Anticommutation bounds for the Kitaev–Ising model on a trivalent cage of 4 triangles, 2 pentagons, 2 hexagons and 2 heptagons

With Pauli matrices X, Y, Z on 16 sites, H is the sum of
ZᵢZⱼ − 4XᵢXⱼ on i–j = 1–6, 2–3, 4–13, 5–7, 8–9, 10–12, 11–16, 14–15
ZᵢZⱼ − 4YᵢYⱼ on i–j = 1–2, 3–4, 5–6, 7–8, 9–10, 11–12, 13–14, 15–16
−3ZᵢZⱼ on i–j = 1–3, 2–9, 4–5, 6–7, 8–15, 10–11, 12–13, 14–16
Bound its lowest eigenvalue E₀.

Bounds, including those on the stars' eigenvalues, are rounded outwards (lower ones down, upper ones up). Percentages come from the printed bounds.

The 40 terms alone give E₀ ≥ −16×1 − 16×4 − 8×3 = −104. If strings P anticommute in pairs, (Σ cP)² = Σ c². Split H into such groups, and add up their minima:
  −4X₁X₆ − 4Y₁Y₂ ≥ −√32
  −4X₂X₃ − 4Y₃Y₄ − 3Z₁Z₃ ≥ −√41
  −4X₄X₁₃ − 4Y₁₃Y₁₄ − 3Z₁₂Z₁₃ ≥ −√41
  −4X₅X₇ − 4Y₇Y₈ − 3Z₆Z₇ ≥ −√41
  −4X₈X₉ − 4Y₉Y₁₀ − 3Z₂Z₉ ≥ −√41
  −4X₁₀X₁₂ − 4Y₁₁Y₁₂ − 3Z₁₀Z₁₁ ≥ −√41
  −4X₁₁X₁₆ − 4Y₁₅Y₁₆ − 3Z₁₄Z₁₆ ≥ −√41
  −4X₁₄X₁₅ − 3Z₈Z₁₅ ≥ −5
  −4Y₅Y₆ − 3Z₄Z₅ ≥ −5
  the 16 terms left, one by one, ≥ −16
So E₀ ≥ −16×1 − √32 − 6×√41 − 2×5 ≥ −70.076.

Halving some terms between two groups does better:
  −2X₁X₆ − 2Y₁Y₂ − 1.5Z₁Z₃ ≥ −√10.25
  −2X₁X₆ − 2Y₅Y₆ − 1.5Z₆Z₇ ≥ −√10.25
  −2X₂X₃ − 2Y₁Y₂ − 1.5Z₂Z₉ ≥ −√10.25
  −2X₂X₃ − 2Y₃Y₄ − 1.5Z₁Z₃ ≥ −√10.25
  −2X₄X₁₃ − 2Y₃Y₄ − 1.5Z₄Z₅ ≥ −√10.25
  −2X₄X₁₃ − 2Y₁₃Y₁₄ − 1.5Z₁₂Z₁₃ ≥ −√10.25
  −2X₅X₇ − 2Y₅Y₆ − 1.5Z₄Z₅ ≥ −√10.25
  −2X₅X₇ − 2Y₇Y₈ − 1.5Z₆Z₇ ≥ −√10.25
  −2X₈X₉ − 2Y₇Y₈ − 1.5Z₈Z₁₅ ≥ −√10.25
  −2X₈X₉ − 2Y₉Y₁₀ − 1.5Z₂Z₉ ≥ −√10.25
  −2X₁₀X₁₂ − 2Y₉Y₁₀ − 1.5Z₁₀Z₁₁ ≥ −√10.25
  −2X₁₀X₁₂ − 2Y₁₁Y₁₂ − 1.5Z₁₂Z₁₃ ≥ −√10.25
  −2X₁₁X₁₆ − 2Y₁₁Y₁₂ − 1.5Z₁₀Z₁₁ ≥ −√10.25
  −2X₁₁X₁₆ − 2Y₁₅Y₁₆ − 1.5Z₁₄Z₁₆ ≥ −√10.25
  −2X₁₄X₁₅ − 2Y₁₃Y₁₄ − 1.5Z₁₄Z₁₆ ≥ −√10.25
  −2X₁₄X₁₅ − 2Y₁₅Y₁₆ − 1.5Z₈Z₁₅ ≥ −√10.25
  the 16 terms left, one by one, ≥ −16
So E₀ ≥ −16×1 − 16×√10.25 ≥ −67.225.

Or split H into stars, each with half of each of one site's bonds. Their lowest eigenvalues are at least −3.965 for {1…16}, so E₀ ≥ −63.44.

From above, take a stabilizer state with X₁X₆ = X₂X₃ = X₄X₁₃ = X₅X₇ = X₈X₉ = X₁₀X₁₂ = X₁₁X₁₆ = X₁₄X₁₅ = +1 and Z₁Z₆ = Z₂Z₃ = Z₄Z₁₃ = Z₅Z₇ = Z₈Z₉ = Z₁₀Z₁₂ = Z₁₁Z₁₆ = Z₁₄Z₁₅ = −1. The other 24 terms average 0, as each anticommutes with one of these (Z₁Z₂ with X₁X₆, Y₁Y₂ with Z₁Z₆, Z₃Z₄ with X₂X₃, Y₃Y₄ with Z₂Z₃, Z₅Z₆ with X₁X₆, Y₅Y₆ with Z₁Z₆, Z₇Z₈ with X₅X₇, Y₇Y₈ with Z₅Z₇, …). So E₀ ≤ −8×4 − 8×1 = −40.

A Lanczos vector on 65,536 states certifies E₀ ≤ −53.85545. Relative to that upper bound, the groups are 25% off, the stars 18% and the stabilizer state 26%. A moment bound minimizes ⟨H⟩ requiring only ⟨O†O⟩ ≥ 0, for O in the span of 1 and:
  the 48 single Paulis (192 moments after symmetry): E₀ ≥ −100.560, 87% off
  the 40 terms, knowing only which anticommute (Lovász): E₀ ≥ −63.909, 19% off
  the terms, with their true products (378 moments): E₀ ≥ −63.657, 18% off
  + all strings on a site or bond (2640 moments, 4 s): E₀ ≥ −57.838, 7.4% off
  + products of touching terms (4935 moments, 30 s): E₀ ≥ −55.364, 2.8% off

Uncertified means of each type of term:
term | Lovász | last relaxation | a ground state
ZZ on 1–6, 2–3, 4–13, … | −0.805 | −0.638 | −0.704
XX | 0.593 | 0.569 | 0.575
ZZ on 1–2, 3–4, 5–6, … | −0.805 | −0.538 | −0.483
YY | 0.593 | 0.540 | 0.492
ZZ on 1–3, 2–9, 4–5, … | 0.545 | 0.435 | 0.424